Do 6dπ and 6fπ cross in OH⁸⁺?

An electron in ℝ³ has H = −½Δ − 8/r_A − 1/r_B in atomic units, with A and B fixed R apart. In ξ = (r_A+r_B)/R and η = (r_B−r_A)/R, the level 6dπ has axial angular momentum m = 1, 3 nodes in ξ and one node in η, and 6fπ has m = 1, 2 nodes in ξ and 2 nodes in η (the names are those of the united atom). Are their energies E(R) ever equal?

Bounds are rounded outwards (lower ones down, upper ones up). The column "apart by at least" and the percentage come from the printed bounds.

6dπ starts from charge 9's 6d as −9/8 − (1/35)R². 5pπ and 6dπ never cross, so at large R they end at −32/25 (n = 5 on A) and −8/9 (n = 6 on A), 6dπ with parabolic numbers n₁ = 3, n₂ = 1. There it is about −8/9 − 1/R + 9/(4R²).
6fπ starts from charge 9's 6f as −9/8 − (1/70)R². 4pπ, 5dπ and 6fπ never cross, so at large R they end at −2 (n = 4 on A), −32/25 (n = 5 on A) and −8/9 (n = 6 on A), 6fπ with parabolic numbers n₁ = 2, n₂ = 2. There it is about −8/9 − 1/R.
These series put 6dπ lower at small R and 6fπ lower at large R.

With E = −2p²/R², 2r_Ar_B(H−E) is the sum of X = −∂(ξ²−1)∂ + 1/(ξ²−1) + p²(ξ²−1) − 9Rξ on ξ > 1 and Y = −∂(1−η²)∂ + 1/(1−η²) + p²(1−η²) − 7Rη on |η| < 1. 6dπ pairs X's fourth eigenvalue α with Y's second β, and 6fπ the third with the third. As α + β grows with p and vanishes at the level, a level is above a trial energy exactly when its α + β > 0 there. On Laguerre and Legendre series, X and Y are diagonal plus a sum of squares. Dropping the squares beyond a cut gives exact floors under α and β, and zeroing the coefficients beyond it gives ceilings.
At R = 0.35 and p = 0.26275, 6dπ has α ≤ −6.103 and β ≤ 6.102, so α + β ≤ −0.001; 6fπ has α ≥ −12.080 and β ≥ 12.086, so α + β ≥ 0.006. So 6dπ < −2(0.26275/0.35)² < 6fπ.
At R = 0.5 and p = 0.3755, 6dπ has α ≥ −6.188 and β ≥ 6.191, so α + β ≥ 0.003; 6fπ has α ≤ −12.185 and β ≤ 12.177, so α + β ≤ −0.008. So 6fπ < −2(0.3755/0.5)² < 6dπ.
Hence they cross between 0.35 and 0.5. At 0.5, cuts at N Laguerre and L Legendre terms give:
N | L | 6fπ | 6dπ | apart by at least | time
8 | 4 | [−1.46, −1.12] | [−1.65, −1.12] | overlap | 10 ms
10 | 4 | [−1.33, −1.12] | [−1.56, −1.12] | overlap | 10 ms
12 | 4 | [−1.22, −1.12] | [−1.42, −1.12] | overlap | 20 ms
15 | 4 | [−1.14, −1.12] | [−1.25, −1.12] | overlap | 20 ms
18 | 4 | [−1.139, −1.128] | [−1.129, −1.127] | overlap | 20 ms
18 | 6 | [−1.128493, −1.128491] | [−1.127674, −1.127673] | 0.000817 | 20 ms

Bisecting [0.35, 0.5], with cuts that enclose each level to 1/30 of their difference before rounding:
R | 6dπ | 6fπ | lower | N, L (each the larger of the two levels')
0.4 | [−1.12755, −1.12754] | [−1.12726, −1.12725] | 6dπ | 23, 6
0.45 | [−1.12770, −1.12769] | [−1.12785, −1.12784] | 6fπ | 20, 6
0.42 | [−1.12763, −1.12762] | [−1.12749, −1.12748] | 6dπ | 22, 6
0.44 | [−1.127675, −1.127674] | [−1.127724, −1.127722] | 6fπ | 21, 6
0.43 | [−1.127651, −1.127650] | [−1.127604, −1.127603] | 6dπ | 21, 6
0.435 | [−1.12766303, −1.12766302] | [−1.12766275, −1.12766274] | 6dπ | 21, 7
0.438 | [−1.127670, −1.127669] | [−1.127700, −1.127698] | 6fπ | 21, 6
0.436 | [−1.1276654, −1.1276653] | [−1.1276748, −1.1276747] | 6fπ | 21, 7
A crossing lies in [0.435, 0.436], a range of 0.23%. The product RE falls as R grows, by the virial theorem, so the energy there is between 0.436×(−1.1277)/0.435 ≥ −1.1303 and 0.435×(−1.1276)/0.436 ≤ −1.1250, using long cuts for 6dπ's floor at 0.436 and its ceiling at 0.435.

There, uncertified, 6dπ has kinetic energy 1.1287, ⟨ξ⟩ = 7.90 and ⟨η⟩ = −0.04 in its eigenfunctions of X and Y, and 6fπ has 1.1329, 10.7 and −0.05, so the slopes differ by 0.0042/0.435 ≈ 0.0097. Both have m = 1, yet the non-crossing rule fails, because α is a further conserved quantity: about −6.15 for 6dπ and −12.1 for 6fπ.

Since RE falls, on a stretch [x, y] the difference 6dπ − 6fπ is at least (y × 6dπ's floor at y − x × 6fπ's ceiling at x)/y:
on [0.987, 1], (0.987×1.136 − 1×1.118)/1 ≥ 0.00323;
on [0.975, 0.987], (0.975×1.136 − 0.987×1.119)/0.987 ≥ 0.00318;
on [0.963, 0.975], (0.963×1.136 − 0.975×1.119)/0.975 ≥ 0.00301;
on [0.952, 0.963], (0.952×1.135 − 0.963×1.119)/0.963 ≥ 0.00303;
on [0.941, 0.952], (0.941×1.135 − 0.952×1.12)/0.952 ≥ 0.00188;
on [0.931, 0.941], (0.931×1.135 − 0.941×1.12)/0.941 ≥ 0.00293;
on [0.921, 0.931], (0.921×1.135 − 0.931×1.12)/0.931 ≥ 0.00280;
on [0.5, 0.50004], (0.5×1.12849 − 0.50004×1.12768)/0.50004 ≥ 0.000719.
With 268 more such stretches, not shown, that excludes a crossing from 0.5 to 1.